Random isotopes in a harmonic chain of linked triangles: the zero-point energy

Atoms of mass 1 on the infinite chain of linked triangles (each triangle has a base AA and a tip B, and a link joins each base to the next) have one displacement x each. An A site (2/3 of all) has 1 tip bond, 1 base bond and 1 link bond, and a B site has 2 tip bonds. A bond costs ½K(x_i − x_j)², with K = 2 (tip), 2 (base) and 1 (link). Independently, with probability 1/2, each A atom has its mass multiplied by 1/4.
Bound the quantum ground-state energy per atom, e, with ħ = 1.

Bounds and ranges, including those in percent, are rounded outwards (lower ends down, upper ends up). Gaps and other percentages come from the printed bounds.

Let ξ = 1 or 4 be the factor on an A atom's inverse mass, so that ξ_k = ⟨ξᵏ⟩ = 5/2, 17/2, 65/2, 257/2. With D the force-constant matrix in mass-weighted coordinates, e = ½ tr √D per atom. This is 0.97422 to 0.97426 if every ξ = 1, and 1.66713 to 1.66724 if every ξ = 4. It is jointly concave in the ξ's and, as a trace norm, jointly convex in their square roots. By Jensen's inequality, the uniform crystal with ξ = 5/2 gives e ≤ 1.3740, and that with ξ = 9/4 = ⟨√ξ⟩² gives e ≥ 1.3174. With Φ the force constants, D has the spectrum of D′ = √Φ M⁻¹ √Φ, which is linear in the ξ's. Raising one ξ lowers D′^(−1/2), and with it the slope of e in any other, so e is also concave in the probability. Two pure domains thus give e ≥ 1/2 × 0.97422 + 1/2 × 1.66713 ≥ 1.3206.

At most μ₀ = 1 mode per atom can have ω > 0. The moments μ_k = tr Dᵏ per atom are sums over closed walks on the atoms. Staying has the weight 5/m on A and 4/m on B, and stepping along a bond −K/m. Using one A atom j times brings a factor ξ_j:
μ₁ = 4/3 + (10/3)ξ₁ = 29/3
μ₂ = 16/3 + (16/3)ξ₁ + (50/3)ξ₂ + (10/3)ξ₁² = 1087/6
μ₃ = 64/3 + 32ξ₁ + 40ξ₂ − 16ξ₁² + (250/3)ξ₃ + 50ξ₁ξ₂ = 24673/6
μ₄ = 256/3 + (512/3)ξ₁ + (704/3)ξ₂ − 64ξ₁² + (800/3)ξ₃ − 160ξ₁ξ₂ + (1250/3)ξ₄ + (1000/3)ξ₁ξ₃ + 178ξ₂² + (32/3)ξ₁²ξ₂ = 202851/2

Now 2e sums ω over the modes, and μ_k sums ω²ᵏ. By Hölder's inequality, e ≤ ½√(μ₀μ₁) ≤ 1.5546 and e ≥ ½√(μ₁³/μ₂) ≥ 1.1164. Polynomials that are nonnegative for ω ≥ 0 and have no odd power beyond ω, summed over the modes, do better:
(ω − 2)²(ω − 5)²(ω² + 14ω + 59) = ω⁶ − 68ω⁴ + 2211ω² − 6860ω + 5900 ≥ 0, so 13720e ≤ 5900μ₀ + 2211μ₁ − 68μ₂ + μ₃, or e ≤ 1.3897.
ω(ω − 3)²(ω − 5)²(79ω³ + 1264ω² + 7201ω + 15360) = 79ω⁸ − 5597ω⁶ + 145549ω⁴ − 2066175ω² + 3456000ω ≥ 0, so 6912000e ≥ 2066175μ₁ − 145549μ₂ + 5597μ₃ − 79μ₄, or e ≥ 1.2453.

Such polynomials with n double roots need the moments up to μ_2n, and the best roots are Gauss nodes. The moments are exact, from an expansion in the fluctuations of ξ with the listed number of terms.
n | μ_2n/μ_(2n−1) | terms | e ≥ | e ≤ | gap/upper bound | seconds from n − 1 to n
2 | 24.7 | 106 | 1.246 | 1.388 | 10% | 0.002
3 | 26.5 | 290 | 1.277 | 1.357 | 5.9% | 0.002
4 | 27.6 | 726 | 1.290 | 1.338 | 3.6% | 0.004
5 | 28.3 | 1664 | 1.3064 | 1.3329 | 2.0% | 0.005
6 | 28.8 | 3712 | 1.3141 | 1.3316 | 1.3% | 0.009
8 | 29.4 | 16872 | 1.3166 | 1.3275 | 0.82% | 0.04
10 | 29.7 | 72352 | 1.3194 | 1.3263 | 0.52% | 0.2
12 | 29.9 | 300768 | 1.3208 | 1.3257 | 0.37% | 0.7
14 | 30.1 | 1229056 | 1.3216 | 1.3251 | 0.26% | 5
15 | 30.2 | 2473856 | 1.32199 | 1.32496 | 0.22% | 10
In all, 1.32199 ≤ e ≤ 1.32496.

The random mixture lies 0.09% to 0.33% above two pure domains, so zero-point motion strictly favours demixing. At other probabilities, with n = 14 or the domains for the lower bound:
probability | μ₁ | μ₂ | e ≥ | e ≤ | excess over domains
0.1 | 17/3 | 1787/30 | 1.04351 (domains) | 1.04572 | at most 0.22%
0.25 | 43/6 | 2497/24 | 1.1474 | 1.1510 | at most 0.31%
0.75 | 73/6 | 6289/24 | 1.4942 | 1.4975 | 0.01% to 0.25%
0.9 | 41/3 | 9371/30 | 1.59783 (domains) | 1.60013 | at most 0.15%